Three-index inequalities that P, Q and G leave violated

Example 1: the radical cation of lithium acetylide, in 6-31G

C₂HLi⁺, the radical cation of lithium acetylide (SMILES [Li]C#C, with its heavy atoms numbered from the left). Its nuclei are fixed at these points, in Å:
Li 0 0 2.279
C2 0 0 0.198
C3 0 0 −0.993
H 0 0 −2.064
We keep 9 electrons in 26 localized ROHF/6-31G orbitals of the doublet, and freeze 6 core electrons. Filled in Hartree–Fock: 1 = σ(Li–C2), 2 = σ(C2–C3), 3 = πx(C2–C3), 4 = σ(C3–H). Half filled: 5 = πy(C2–C3). Empty: 6 = sp(Li), 7 = py(Li), 8 = px(Li), 9 = σ*(Li–C2), 10 = πx*(C2–C3), 11 = πy*(C2–C3), 12 = σ*(C2–C3), 13 = σ*(C3–H). Outer (empty, and beyond the valence shells): 14–17 = s, px, py, pz on Li; 18–21 = s, px, py, pz on C2; 22–25 = s, px, py, pz on C3; 26 = s on H.

H is the Hamiltonian in these orbitals, defined by its integrals rounded to doubles, and E₀ is its lowest doublet energy, in this finite basis and not the continuum. Energies are in millihartree, measured from the Hartree–Fock energy, rounded to −83.39449 hartree. Hartree–Fock means the solution that our iterations reach, which need not be the lowest. Bounds are proved, rounding errors included, and other numbers are only computed. The bounds are rounded outwards, and the windows between them come from the printed numbers. A solve can stop short of its optimum, usually by under 0.1 millihartree, so two solves of the same program can differ slightly.

A lower bound L comes from a semidefinite program that writes H − L as a sum of squares, plus terms that vanish at this electron number and spin. The P, Q and G conditions supply the squares O†O in which O is a sum of terms a_p a_q (P), of terms a†_p a†_q (Q), or of terms a†_p a_q and a constant (G). The T2′ condition supplies (C + u)†(C + u) + (C + v)(C + v)†, whose three-body parts cancel. Here C is a sum of cubic terms a†_p a_q a_r, and u and v are sums of single annihilators. The T1 condition supplies C†C + CC† with C a sum of terms a_p a_q a_r. We take the state with S_z = S, and call cubic terms doublet or quartet as they change S_z by ½ or 3/2. The quartet part of T2′ has no u or v, so it is plain T2. The dual program minimizes the energy over one- and two-electron density matrices that give the vanishing terms a zero mean and no allowed square a negative one. No real state need have these relaxed density matrices. A square's mean is a quadratic form in its coefficients, so each condition says that this form's matrix has no negative eigenvalue. To write it, we normal-order the terms with respect to Hartree–Fock, and count distinct products of spin-orbital operators as orthonormal.

An upper bound comes from a trial state, for which we try two or more choices of orbitals and starting point, suggested by a rough solve with the whole T2′ doublet, and keep the most promising. Apart from the bound, we compute the state's second-order perturbation correction, from a random sample of its terms if there are too many to sum.

A selected-CI trial state of about 500,000 determinants in natural orbitals gives E₀ ≤ −160.7, and second-order perturbation theory would lower its energy by 0.04. P, Q and G give E₀ ≥ −215.3, so the window between the bounds is 54.6 wide.

We show by hand that no state has the relaxed density matrices of P, Q and G. Any C that is cubic in creators and annihilators has {C†, C} = C†C + CC† ≥ 0, and this anticommutator is at most a two-electron operator. To find short C that violate it, we take the terms that weigh most in the lowest eigenvectors of the T1 and T2 matrices, up to 900 for each spin and symmetry, and run a beam search over sums of up to four of them. Here are a few, picked for both violation and variety, with their coefficients rounded to integers. Spin orbitals are written as an orbital's number and a spin, n is a†a, and means are in thousandths. Everything is real, so ⟨{B†, A}⟩ = ⟨{A†, B}⟩.

Inequality 1 is of type T2, on 3 = πx(C2–C3), 5 = πy(C2–C3) and 11 = πy*(C2–C3).
Let C = a†3↓ a11↑ a5↑.
{C†, C} = n3↓ + n5↑ n11↑ − n3↓ n5↑ − n3↓ n11↑
operator | trial state | relaxed
n3↓ | 8.4 | 541.0
n5↑ n11↑ | 5.2 | 6.9
n3↓ n5↑ | 8.0 | 515.5
n3↓ n11↑ | 0.4 | 42.4
At the relaxed density matrices:
⟨{C†, C}⟩ = 541.0 + 6.9 − 515.5 − 42.4 = −10.0
That is negative, where the trial state gives 5.2. Imposing T2′ on this triple of orbitals, with every choice of spins and any u and v, raises the lower bound by 0.03.

Inequality 2 is of type T1, on 5 = πy(C2–C3) and 11 = πy*(C2–C3).
Let C = a11↑ a5↑ a5↓.
{C†, C} = 1 − n5↑ − n11↑ − n5↓ + n5↑ n11↑ + n5↑ n5↓ + n5↓ n11↑
operator | trial state | relaxed
n5↑ | 965.4 | 949.3
n11↑ | 33.1 | 52.5
n5↓ | 959.1 | 540.7
n5↑ n11↑ | 5.2 | 6.9
n5↑ n5↓ | 945.0 | 514.0
n5↓ n11↑ | 12.2 | 12.8
At the relaxed density matrices:
⟨{C†, C}⟩ = 1000 − 949.3 − 52.5 − 540.7 + 6.9 + 514.0 + 12.8 = −8.8
That is negative, where the trial state gives 4.8. Imposing T1 on this triple of orbitals, with every choice of spins, raises the lower bound by 0.03.

Inequality 3 is of type T2, on 3 = πx(C2–C3), 5 = πy(C2–C3), 10 = πx*(C2–C3) and 11 = πy*(C2–C3).
Let A = a†11↑ a10↑ a3↓ and B = a†5↑ a3↑ a3↓.
{A†, A} = n11↑ − n10↑ n11↑ + n3↓ n10↑ − n3↓ n11↑
{B†, B} = n5↑ − n3↑ n5↑ + n3↑ n3↓ − n3↓ n5↑
{A†, B} = a†5↑ a†10↑ a11↑ a3↑
operator | trial state | relaxed
n11↑ | 33.1 | 52.5
n10↑ n11↑ | 5.4 | 16.7
n3↓ n10↑ | 5.4 | 11.5
n3↓ n11↑ | 0.4 | 42.4
a†5↑ a†10↑ a11↑ a3↑ | −16.7 | −33.1
n5↑ | 965.4 | 949.3
n3↑ n5↑ | 943.7 | 905.3
n3↑ n3↓ | 6.3 | 515.7
n3↓ n5↑ | 8.0 | 515.5
At the relaxed density matrices:
⟨{A†, A}⟩ = 52.5 − 16.7 + 11.5 − 42.4 = 4.9
⟨{B†, B}⟩ = 949.3 − 905.3 + 515.7 − 515.5 = 44.2
⟨{A†, B}⟩ = −33.1
Take C = 2A + B. Then ⟨{C†, C}⟩ = 4·4.9 + 44.2 − 4·33.1 = −68.6.
That is negative, where the trial state gives 84.0. Imposing T2′ on these triples of orbitals, with every choice of spins and any u and v, raises the lower bound by 0.28.

Inequality 4 is of type T2, on 3 = πx(C2–C3), 5 = πy(C2–C3) and 10 = πx*(C2–C3).
Let A = a†5↓ a10↑ a3↑ and B = a†3↓ a10↑ a5↑.
{A†, A} = n5↓ + n3↑ n10↑ − n3↑ n5↓ − n5↓ n10↑
{B†, B} = n3↓ + n5↑ n10↑ − n3↓ n5↑ − n3↓ n10↑
{A†, B} = −a†3↑ a†3↓ a5↓ a5↑
operator | trial state | relaxed
n5↓ | 959.10 | 540.70
n3↑ n10↑ | 9.58 | 6.84
n3↑ n5↓ | 942.97 | 515.51
n5↓ n10↑ | 18.63 | 41.83
a†3↑ a†3↓ a5↓ a5↑ | 0.22 | −10.76
n3↓ | 8.39 | 541.05
n5↑ n10↑ | 23.12 | 41.66
n3↓ n5↑ | 8.03 | 515.46
n3↓ n10↑ | 5.36 | 11.48
At the relaxed density matrices:
⟨{A†, A}⟩ = 540.70 + 6.84 − 515.51 − 41.83 = −9.80
⟨{B†, B}⟩ = 541.05 + 41.66 − 515.46 − 11.48 = 55.77
⟨{A†, B}⟩ = 10.76
Take C = 4A − B. Then ⟨{C†, C}⟩ = −16·9.80 + 55.77 − 8·10.76 = −187.11.
That is negative, where the trial state gives 133.16. Imposing T2′ on these triples of orbitals, with every choice of spins and any u and v, raises the lower bound by 0.06.

Inequality 5 is of type T1, on 1 = σ(Li–C2), 2 = σ(C2–C3), 3 = πx(C2–C3), 4 = σ(C3–H) and 5 = πy(C2–C3).
Let A = a5↓ a3↓ a1↓, B = a5↓ a3↓ a2↓ and D = a5↓ a4↓ a3↓.
{A†, A} = 1 − n1↓ − n3↓ − n5↓ + n1↓ n3↓ + n1↓ n5↓ + n3↓ n5↓
{B†, B} = 1 − n2↓ − n3↓ − n5↓ + n2↓ n3↓ + n2↓ n5↓ + n3↓ n5↓
{D†, D} = 1 − n3↓ − n4↓ − n5↓ + n3↓ n4↓ + n3↓ n5↓ + n4↓ n5↓
{A†, B} = −a†1↓ a2↓ + n3↓ a†1↓ a2↓ + n5↓ a†1↓ a2↓
{A†, D} = a†1↓ a4↓ − n3↓ a†1↓ a4↓ − n5↓ a†1↓ a4↓
{B†, D} = a†2↓ a4↓ − n3↓ a†2↓ a4↓ − n5↓ a†2↓ a4↓
operator | trial state | relaxed
n1↓ | 977.16 | 851.55
n3↓ | 8.39 | 541.05
n5↓ | 959.10 | 540.70
n1↓ n3↓ | 3.63 | 416.59
n1↓ n5↓ | 938.28 | 416.38
n3↓ n5↓ | 7.77 | 102.14
a†1↓ a2↓ | −0.69 | 19.91
n3↓ a†1↓ a2↓ | −1.63 | 20.34
n5↓ a†1↓ a2↓ | −1.08 | 20.39
a†1↓ a4↓ | 1.18 | −16.78
n3↓ a†1↓ a4↓ | 0.54 | −17.46
n5↓ a†1↓ a4↓ | 1.31 | −17.51
n2↓ | 988.10 | 978.86
n2↓ n3↓ | 5.96 | 526.17
n2↓ n5↓ | 948.31 | 525.80
a†2↓ a4↓ | −0.39 | 2.41
n3↓ a†2↓ a4↓ | −0.89 | 2.74
n5↓ a†2↓ a4↓ | −0.71 | 2.68
n4↓ | 984.22 | 974.75
n3↓ n4↓ | 6.70 | 525.73
n4↓ n5↓ | 944.71 | 525.35
At the relaxed density matrices:
⟨{A†, A}⟩ = 1000 − 851.55 − 541.05 − 540.70 + 416.59 + 416.38 + 102.14 = 1.81
⟨{B†, B}⟩ = 1000 − 978.86 − 541.05 − 540.70 + 526.17 + 525.80 + 102.14 = 93.50
⟨{D†, D}⟩ = 1000 − 541.05 − 974.75 − 540.70 + 525.73 + 102.14 + 525.35 = 96.72
⟨{A†, B}⟩ = −19.91 + 20.34 + 20.39 = 20.82
⟨{A†, D}⟩ = −16.78 + 17.46 + 17.51 = 18.19
⟨{B†, D}⟩ = 2.41 − 2.74 − 2.68 = −3.01
Take C = 4A − B − D. Then ⟨{C†, C}⟩ = 16·1.81 + 93.50 + 96.72 − 8·20.82 − 8·18.19 − 2·3.01 = −98.92.
That is negative, where the trial state gives 118.34. Imposing T1 on these triples of orbitals, with every choice of spins, raises the lower bound by 0.06.

Inequality 6 is of type T2, on 1 = σ(Li–C2), 2 = σ(C2–C3), 3 = πx(C2–C3), 5 = πy(C2–C3), 10 = πx*(C2–C3) and 11 = πy*(C2–C3).
Let A = a†10↑ a11↑ a5↓, B = a†3↑ a5↑ a5↓ and D = a†10↑ a1↑ a2↓.
{A†, A} = n10↑ − n10↑ n11↑ − n5↓ n10↑ + n5↓ n11↑
{B†, B} = n3↑ − n3↑ n5↑ − n3↑ n5↓ + n5↑ n5↓
{D†, D} = n10↑ − n1↑ n10↑ + n1↑ n2↓ − n2↓ n10↑
{A†, B} = a†3↑ a†11↑ a10↑ a5↑
{A†, D} = a†11↑ a†5↓ a2↓ a1↑
{B†, D} = 0
operator | trial state | relaxed
n10↑ | 28.82 | 51.68
n10↑ n11↑ | 5.40 | 16.68
n5↓ n10↑ | 18.63 | 41.83
n5↓ n11↑ | 12.24 | 12.83
a†3↑ a†11↑ a10↑ a5↑ | −16.73 | −33.06
a†11↑ a†5↓ a2↓ a1↑ | −0.12 | −34.24
n3↑ | 972.41 | 949.92
n3↑ n5↑ | 943.71 | 905.31
n3↑ n5↓ | 942.97 | 515.51
n5↑ n5↓ | 944.98 | 513.99
n1↑ n10↑ | 20.24 | 26.32
n1↑ n2↓ | 968.77 | 952.98
n2↓ n10↑ | 24.75 | 40.07
At the relaxed density matrices:
⟨{A†, A}⟩ = 51.68 − 16.68 − 41.83 + 12.83 = 6.00
⟨{B†, B}⟩ = 949.92 − 905.31 − 515.51 + 513.99 = 43.09
⟨{D†, D}⟩ = 51.68 − 26.32 + 952.98 − 40.07 = 938.27
⟨{A†, B}⟩ = −33.06
⟨{A†, D}⟩ = −34.24
Take C = 15A + 9B + D. Then ⟨{C†, C}⟩ = 225·6.00 + 81·43.09 + 938.27 − 270·33.06 − 30·34.24 = −4174.84.
That is negative, where the trial state gives 2751.16. Imposing T2′ on these triples of orbitals, with every choice of spins and any u and v, raises the lower bound by 0.33.

Inequality 7 is of type T1, on 3 = πx(C2–C3), 5 = πy(C2–C3), 10 = πx*(C2–C3) and 11 = πy*(C2–C3).
Let A = a10↑ a3↑ a3↓, B = a5↑ a3↑ a11↓, D = a10↑ a5↑ a5↓ and F = a11↑ a5↑ a3↓.
{A†, A} = 1 − n3↑ − n10↑ − n3↓ + n3↑ n10↑ + n3↑ n3↓ + n3↓ n10↑
{B†, B} = 1 − n3↑ − n5↑ − n11↓ + n3↑ n5↑ + n3↑ n11↓ + n5↑ n11↓
{D†, D} = 1 − n5↑ − n10↑ − n5↓ + n5↑ n10↑ + n5↑ n5↓ + n5↓ n10↑
{F†, F} = 1 − n5↑ − n11↑ − n3↓ + n5↑ n11↑ + n3↓ n5↑ + n3↓ n11↑
{A†, B} = a†10↑ a†3↓ a11↓ a5↑
{A†, D} = a†3↑ a†3↓ a5↓ a5↑
{A†, F} = a†3↑ a†10↑ a11↑ a5↑
{B†, D} = −a†3↑ a†11↓ a5↓ a10↑
{B†, F} = −a†3↑ a†11↓ a3↓ a11↑
{D†, F} = a†10↑ a†5↓ a3↓ a11↑
operator | trial state | relaxed
n3↑ | 972.4 | 949.9
n10↑ | 28.8 | 51.7
n3↓ | 8.4 | 541.0
n3↑ n10↑ | 9.6 | 6.8
n3↑ n3↓ | 6.3 | 515.7
n3↓ n10↑ | 5.4 | 11.5
a†10↑ a†3↓ a11↓ a5↑ | −0.2 | −2.2
a†3↑ a†3↓ a5↓ a5↑ | 0.2 | −10.8
a†3↑ a†10↑ a11↑ a5↑ | −0.4 | −2.0
n5↑ | 965.4 | 949.3
n11↓ | 36.8 | 29.7
n3↑ n5↑ | 943.7 | 905.3
n3↑ n11↓ | 27.1 | 16.8
n5↑ n11↓ | 17.1 | 6.1
a†3↑ a†11↓ a5↓ a10↑ | 11.5 | 10.3
a†3↑ a†11↓ a3↓ a11↑ | 0.2 | −2.3
n5↓ | 959.1 | 540.7
n5↑ n10↑ | 23.1 | 41.7
n5↑ n5↓ | 945.0 | 514.0
n5↓ n10↑ | 18.6 | 41.8
a†10↑ a†5↓ a3↓ a11↑ | −0.5 | −32.6
n11↑ | 33.1 | 52.5
n5↑ n11↑ | 5.2 | 6.9
n3↓ n5↑ | 8.0 | 515.5
n3↓ n11↑ | 0.4 | 42.4
At the relaxed density matrices:
⟨{A†, A}⟩ = 1000 − 949.9 − 51.7 − 541.0 + 6.8 + 515.7 + 11.5 = −8.6
⟨{B†, B}⟩ = 1000 − 949.9 − 949.3 − 29.7 + 905.3 + 16.8 + 6.1 = −0.7
⟨{D†, D}⟩ = 1000 − 949.3 − 51.7 − 540.7 + 41.7 + 514.0 + 41.8 = 55.8
⟨{F†, F}⟩ = 1000 − 949.3 − 52.5 − 541.0 + 6.9 + 515.5 + 42.4 = 22.0
⟨{A†, B}⟩ = −2.2
⟨{A†, D}⟩ = −10.8
⟨{A†, F}⟩ = −2.0
⟨{B†, D}⟩ = −10.3
⟨{B†, F}⟩ = 2.3
⟨{D†, F}⟩ = −32.6
Take C = 2A + B + D + F. Then ⟨{C†, C}⟩ = −4·8.6 − 0.7 + 55.8 + 22.0 − 4·2.2 − 4·10.8 − 4·2.0 − 2·10.3 + 2·2.3 − 2·32.6 = −98.5.
That is negative, where the trial state gives 74.2. Imposing T1 on these triples of orbitals, with every choice of spins, raises the lower bound by 0.48.

Now we try longer operators. For each condition below we find the lowest eigenvector of its whole matrix at the relaxed density matrices of P, Q and G. We rank its cubic terms by their squared coefficient times their diagonal element's height above that eigenvalue. We take the highest, with every choice of spins on the same orbitals, and impose the condition on those alone, with any u and v for T2′. The eigenvalues are those of that smaller matrix, in thousandths. A negative eigenvalue is a violation, and any above −0.05 is shown as 0.

T2 quartet:
cubic terms | lowest eigenvalue | fifth | E₀ ≥ | gain
20 | −10.9 | 0 | −215.0 | 0.3
60 | −17.3 | −3.2 | −214.4 | 0.9
200 | −19.0 | −6.5 | −213.6 | 1.7
600 | −19.5 | −7.8 | −213.1 | 2.2
16900 (all) | −19.6 | −17.9 | −200.3 | 15.0

T2′ doublet:
cubic terms | lowest eigenvalue | fifth | E₀ ≥ | gain
46 | −10.1 | 0 | −215.0 | 0.3
118 | −24.3 | −4.6 | −213.0 | 2.3
392 | −33.6 | −14.2 | −206.5 | 8.8
1022 | −38.7 | −18.7 | −199.4 | 15.9
3218 | −41.3 | −23.3 | −186.5 | 28.8
8538 | −41.8 | −25.3 | −175.4 | 39.9
52052 (all) | −41.8 | −36.1 | −163.7 | 51.6

Example 2: NiH₂ with its Ni–H3 bond stretched to 2.00 Å (triplet), in 6-31G

The definitions and methods carry over from above, with every symbol now referring to this example.

NiH₂, linear at the metal, with its Ni–H3 bond stretched from 1.52 to 2.00 Å. Its nuclei are fixed at these points, in Å:
Ni 0 0 0.016
H2 0 0 1.536
H3 0 0 −1.984
We keep 12 electrons in 22 localized ROHF/6-31G orbitals of the triplet, and freeze 18 core electrons. Filled in Hartree–Fock: 1 = dx²−y²(Ni), 2 = dyz(Ni), 3 = dxz(Ni), 4 = σ(Ni–H2), 5 = σ(Ni–H3). Half filled: 6 = dxy(Ni), 7 = dz²(Ni). Empty: 8 = σ*(H2–Ni–H3). Outer (empty, and beyond the valence shells): 9–20 = s, px, py, pz, px′, py′, pz′, dxy, dyz, dz², dxz, dx²−y² on Ni; 21 = s on H2; 22 = s on H3.

H is the Hamiltonian in these orbitals, defined by its integrals rounded to doubles, and E₀ is its lowest triplet energy, in this finite basis and not the continuum. Energies are in millihartree, measured from the Hartree–Fock energy, rounded to −1507.70726 hartree.

A selected-CI trial state of about 500,000 determinants in localized orbitals gives E₀ ≤ −160.1, and second-order perturbation theory would lower its energy by 0.23. P, Q and G give E₀ ≥ −216.1, so the window between the bounds is 56.0 wide.

Inequality 1 is of type T1, on 5 = σ(Ni–H3), 7 = dz²(Ni) and 8 = σ*(H2–Ni–H3).
Let C = a8↓ a7↓ a5↓.
{C†, C} = 1 − n5↓ − n7↓ − n8↓ + n5↓ n7↓ + n5↓ n8↓ + n7↓ n8↓
operator | trial state | relaxed
n5↓ | 969.4 | 936.0
n7↓ | 984.1 | 642.6
n8↓ | 34.9 | 54.6
n5↓ n7↓ | 954.3 | 592.2
n5↓ n8↓ | 16.1 | 21.5
n7↓ n8↓ | 27.3 | 13.5
At the relaxed density matrices:
⟨{C†, C}⟩ = 1000 − 936.0 − 642.6 − 54.6 + 592.2 + 21.5 + 13.5 = −6.0
That is negative, where the trial state gives 9.3. Imposing T1 on this triple of orbitals, with every choice of spins, raises the lower bound by less than 0.01.

Inequality 2 is of type T2, on 1 = dx²−y²(Ni), 2 = dyz(Ni), 3 = dxz(Ni), 5 = σ(Ni–H3) and 6 = dxy(Ni).
Let A = a†5↓ a6↓ a1↓ and B = a†5↓ a3↓ a2↓.
{A†, A} = n5↓ − n1↓ n5↓ + n1↓ n6↓ − n5↓ n6↓
{B†, B} = n5↓ + n2↓ n3↓ − n2↓ n5↓ − n3↓ n5↓
{A†, B} = a†1↓ a†6↓ a3↓ a2↓
operator | trial state | relaxed
n5↓ | 969.4 | 936.0
n1↓ n5↓ | 789.7 | 606.2
n1↓ n6↓ | 809.2 | 302.3
n5↓ n6↓ | 789.4 | 606.0
a†1↓ a†6↓ a3↓ a2↓ | 377.8 | 94.7
n2↓ n3↓ | 179.0 | 279.0
n2↓ n5↓ | 174.8 | 494.6
n3↓ n5↓ | 174.8 | 494.6
At the relaxed density matrices:
⟨{A†, A}⟩ = 936.0 − 606.2 + 302.3 − 606.0 = 26.1
⟨{B†, B}⟩ = 936.0 + 279.0 − 494.6 − 494.6 = 225.8
⟨{A†, B}⟩ = 94.7
Take C = 3A − B. Then ⟨{C†, C}⟩ = 9·26.1 + 225.8 − 6·94.7 = −107.5.
That is negative, where the trial state gives 327.5. Imposing T2′ on these triples of orbitals, with every choice of spins and any u and v, raises the lower bound by 0.06.

Inequality 3 is of type T2, on 1 = dx²−y²(Ni), 2 = dyz(Ni), 3 = dxz(Ni), 4 = σ(Ni–H2) and 6 = dxy(Ni).
Let A = a†4↑ a6↓ a1↓ and B = a†4↑ a3↓ a2↓.
{A†, A} = n4↑ − n1↓ n4↑ − n4↑ n6↓ + n1↓ n6↓
{B†, B} = n4↑ − n2↓ n4↑ − n3↓ n4↑ + n2↓ n3↓
{A†, B} = a†1↓ a†6↓ a3↓ a2↓
operator | trial state | relaxed
n4↑ | 980.2 | 963.3
n1↓ n4↑ | 798.9 | 614.5
n4↑ n6↓ | 798.6 | 614.3
n1↓ n6↓ | 809.2 | 302.3
a†1↓ a†6↓ a3↓ a2↓ | 377.8 | 94.7
n2↓ n4↑ | 176.8 | 517.8
n3↓ n4↑ | 176.8 | 517.8
n2↓ n3↓ | 179.0 | 279.0
At the relaxed density matrices:
⟨{A†, A}⟩ = 963.3 − 614.5 − 614.3 + 302.3 = 36.8
⟨{B†, B}⟩ = 963.3 − 517.8 − 517.8 + 279.0 = 206.7
⟨{A†, B}⟩ = 94.7
Take C = 2A − B. Then ⟨{C†, C}⟩ = 4·36.8 + 206.7 − 4·94.7 = −24.9.
That is negative, where the trial state gives 62.0. Imposing T2′ on these triples of orbitals, with every choice of spins and any u and v, raises the lower bound by 0.02.

Inequality 4 is of type T1, on 1 = dx²−y²(Ni), 2 = dyz(Ni), 3 = dxz(Ni), 4 = σ(Ni–H2), 6 = dxy(Ni) and 8 = σ*(H2–Ni–H3).
Let A = a6↓ a1↓ a8↑, B = a3↓ a2↓ a8↑ and D = a3↓ a2↓ a4↑.
{A†, A} = 1 − n8↑ − n1↓ − n6↓ + n1↓ n8↑ + n6↓ n8↑ + n1↓ n6↓
{B†, B} = 1 − n8↑ − n2↓ − n3↓ + n2↓ n8↑ + n3↓ n8↑ + n2↓ n3↓
{D†, D} = 1 − n4↑ − n2↓ − n3↓ + n2↓ n4↑ + n3↓ n4↑ + n2↓ n3↓
{A†, B} = a†1↓ a†6↓ a3↓ a2↓
{A†, D} = 0
{B†, D} = −a†8↑ a4↑ + n2↓ a†8↑ a4↑ + n3↓ a†8↑ a4↑
operator | trial state | relaxed
n8↑ | 34.45 | 58.65
n1↓ | 814.23 | 626.70
n6↓ | 813.96 | 626.50
n1↓ n8↑ | 26.46 | 21.61
n6↓ n8↑ | 26.46 | 21.66
n1↓ n6↓ | 809.18 | 302.30
a†1↓ a†6↓ a3↓ a2↓ | 377.85 | 94.73
n2↓ | 181.11 | 546.66
n3↓ | 181.11 | 546.66
n2↓ n8↑ | 8.02 | 49.91
n3↓ n8↑ | 8.02 | 49.91
n2↓ n3↓ | 178.95 | 278.97
a†8↑ a4↑ | −32.91 | −58.40
n2↓ a†8↑ a4↑ | −9.18 | −48.53
n3↓ a†8↑ a4↑ | −9.18 | −48.53
n4↑ | 980.16 | 963.29
n2↓ n4↑ | 176.85 | 517.77
n3↓ n4↑ | 176.85 | 517.77
At the relaxed density matrices:
⟨{A†, A}⟩ = 1000 − 58.65 − 626.70 − 626.50 + 21.61 + 21.66 + 302.30 = 33.72
⟨{B†, B}⟩ = 1000 − 58.65 − 546.66 − 546.66 + 49.91 + 49.91 + 278.97 = 226.82
⟨{D†, D}⟩ = 1000 − 963.29 − 546.66 − 546.66 + 517.77 + 517.77 + 278.97 = 257.90
⟨{A†, B}⟩ = 94.73
⟨{B†, D}⟩ = 58.40 − 48.53 − 48.53 = −38.66
Take C = 10A − 4B − D. Then ⟨{C†, C}⟩ = 100·33.72 + 16·226.82 + 257.90 − 80·94.73 − 8·38.66 = −628.66.
That is negative, where the trial state gives 2797.79. Imposing T1 on these triples of orbitals, with every choice of spins, raises the lower bound by 0.07.

Inequality 5 is of type T1, on 1 = dx²−y²(Ni), 2 = dyz(Ni), 3 = dxz(Ni), 6 = dxy(Ni), 7 = dz²(Ni) and 8 = σ*(H2–Ni–H3).
Let A = a8↓ a6↓ a1↓, B = a8↓ a3↓ a2↓ and D = a7↓ a6↓ a1↓.
{A†, A} = 1 − n1↓ − n6↓ − n8↓ + n1↓ n6↓ + n1↓ n8↓ + n6↓ n8↓
{B†, B} = 1 − n2↓ − n3↓ − n8↓ + n2↓ n3↓ + n2↓ n8↓ + n3↓ n8↓
{D†, D} = 1 − n1↓ − n6↓ − n7↓ + n1↓ n6↓ + n1↓ n7↓ + n6↓ n7↓
{A†, B} = a†1↓ a†6↓ a3↓ a2↓
{A†, D} = −a†8↓ a7↓ + n1↓ a†8↓ a7↓ + n6↓ a†8↓ a7↓
{B†, D} = 0
operator | trial state | relaxed
n1↓ | 814.23 | 626.70
n6↓ | 813.96 | 626.50
n8↓ | 34.90 | 54.62
n1↓ n6↓ | 809.18 | 302.30
n1↓ n8↓ | 26.03 | 16.95
n6↓ n8↓ | 26.03 | 16.98
a†1↓ a†6↓ a3↓ a2↓ | 377.85 | 94.73
a†8↓ a7↓ | 62.93 | 84.29
n1↓ a†8↓ a7↓ | 43.40 | 25.81
n6↓ a†8↓ a7↓ | 43.47 | 25.90
n2↓ | 181.11 | 546.66
n3↓ | 181.11 | 546.66
n2↓ n3↓ | 178.95 | 278.97
n2↓ n8↓ | 8.48 | 47.11
n3↓ n8↓ | 8.48 | 47.11
n7↓ | 984.12 | 642.64
n1↓ n7↓ | 803.69 | 394.09
n6↓ n7↓ | 803.40 | 394.10
At the relaxed density matrices:
⟨{A†, A}⟩ = 1000 − 626.70 − 626.50 − 54.62 + 302.30 + 16.95 + 16.98 = 28.41
⟨{B†, B}⟩ = 1000 − 546.66 − 546.66 − 54.62 + 278.97 + 47.11 + 47.11 = 225.25
⟨{D†, D}⟩ = 1000 − 626.70 − 626.50 − 642.64 + 302.30 + 394.09 + 394.10 = 194.65
⟨{A†, B}⟩ = 94.73
⟨{A†, D}⟩ = −84.29 + 25.81 + 25.90 = −32.58
Take C = 5A − 2B + D. Then ⟨{C†, C}⟩ = 25·28.41 + 4·225.25 + 194.65 − 20·94.73 − 10·32.58 = −414.50.
That is negative, where the trial state gives 1635.27. Imposing T1 on these triples of orbitals, with every choice of spins, raises the lower bound by 0.09.

Inequality 6 is of type T2, on 1 = dx²−y²(Ni), 2 = dyz(Ni), 3 = dxz(Ni), 5 = σ(Ni–H3), 6 = dxy(Ni), 8 = σ*(H2–Ni–H3) and 12 = outer pz(Ni).
Let A = a†5↑ a6↓ a1↓, B = a†5↑ a3↓ a2↓, D = a†12↑ a6↓ a1↓ and F = a†8↑ a6↓ a1↓.
{A†, A} = n5↑ − n1↓ n5↑ − n5↑ n6↓ + n1↓ n6↓
{B†, B} = n5↑ − n2↓ n5↑ − n3↓ n5↑ + n2↓ n3↓
{D†, D} = n12↑ − n1↓ n12↑ − n6↓ n12↑ + n1↓ n6↓
{F†, F} = n8↑ − n1↓ n8↑ − n6↓ n8↑ + n1↓ n6↓
{A†, B} = a†1↓ a†6↓ a3↓ a2↓
{A†, D} = a†12↑ a5↑ − n1↓ a†12↑ a5↑ − n6↓ a†12↑ a5↑
{A†, F} = a†8↑ a5↑ − n1↓ a†8↑ a5↑ − n6↓ a†8↑ a5↑
{B†, D} = 0
{B†, F} = 0
{D†, F} = a†8↑ a12↑ − n1↓ a†8↑ a12↑ − n6↓ a†8↑ a12↑
operator | trial state | relaxed
n5↑ | 967.37 | 947.72
n1↓ n5↑ | 788.37 | 605.92
n5↑ n6↓ | 788.12 | 605.69
n1↓ n6↓ | 809.18 | 302.30
a†1↓ a†6↓ a3↓ a2↓ | 377.85 | 94.73
a†12↑ a5↑ | −8.29 | −6.26
n1↓ a†12↑ a5↑ | −8.21 | −11.17
n6↓ a†12↑ a5↑ | −8.20 | −11.17
a†8↑ a5↑ | −44.36 | −57.54
n1↓ a†8↑ a5↑ | −34.60 | −37.21
n6↓ a†8↑ a5↑ | −34.59 | −37.16
n2↓ n5↑ | 174.69 | 512.21
n3↓ n5↑ | 174.69 | 512.21
n2↓ n3↓ | 178.95 | 278.97
n12↑ | 7.56 | 10.58
n1↓ n12↑ | 6.18 | 7.22
n6↓ n12↑ | 6.17 | 7.23
a†8↑ a12↑ | 4.41 | 4.56
n1↓ a†8↑ a12↑ | 3.75 | 2.26
n6↓ a†8↑ a12↑ | 3.75 | 2.24
n8↑ | 34.45 | 58.65
n1↓ n8↑ | 26.46 | 21.61
n6↓ n8↑ | 26.46 | 21.66
At the relaxed density matrices:
⟨{A†, A}⟩ = 947.72 − 605.92 − 605.69 + 302.30 = 38.41
⟨{B†, B}⟩ = 947.72 − 512.21 − 512.21 + 278.97 = 202.27
⟨{D†, D}⟩ = 10.58 − 7.22 − 7.23 + 302.30 = 298.43
⟨{F†, F}⟩ = 58.65 − 21.61 − 21.66 + 302.30 = 317.68
⟨{A†, B}⟩ = 94.73
⟨{A†, D}⟩ = −6.26 + 11.17 + 11.17 = 16.08
⟨{A†, F}⟩ = −57.54 + 37.21 + 37.16 = 16.83
⟨{D†, F}⟩ = 4.56 − 2.26 − 2.24 = 0.06
Take C = 15A − 7B − D − F. Then ⟨{C†, C}⟩ = 225·38.41 + 49·202.27 + 298.43 + 317.68 − 210·94.73 − 30·16.08 − 30·16.83 + 2·0.06 = −1710.89.
That is negative, where the trial state gives 5315.48. Imposing T2′ on these triples of orbitals, with every choice of spins and any u and v, raises the lower bound by 0.07.

Now we try longer operators.

T1 quartet:
cubic terms | lowest eigenvalue | fifth | E₀ ≥ | gain
20 | −15.2 | 0 | −216.0 | 0.1
60 | −16.1 | 0 | −216.0 | 0.1
200 | −16.3 | 0 | −216.0 | 0.1
600 | −16.3 | −1.7 | −215.8 | 0.3
3080 (all) | −16.3 | −10.2 | −214.9 | 1.2

T2′ doublet:
cubic terms | lowest eigenvalue | fifth | E₀ ≥ | gain
52 | −15.6 | 0 | −215.9 | 0.2
146 | −30.5 | 0 | −215.2 | 0.9
390 | −45.5 | −7.5 | −210.8 | 5.3
1000 | −50.1 | −15.8 | −205.5 | 10.6
3098 | −51.9 | −28.3 | −190.6 | 25.5
7054 | −52.1 | −32.5 | −183.0 | 33.1
31460 (all) | −52.1 | −33.5 | −164.8 | 51.3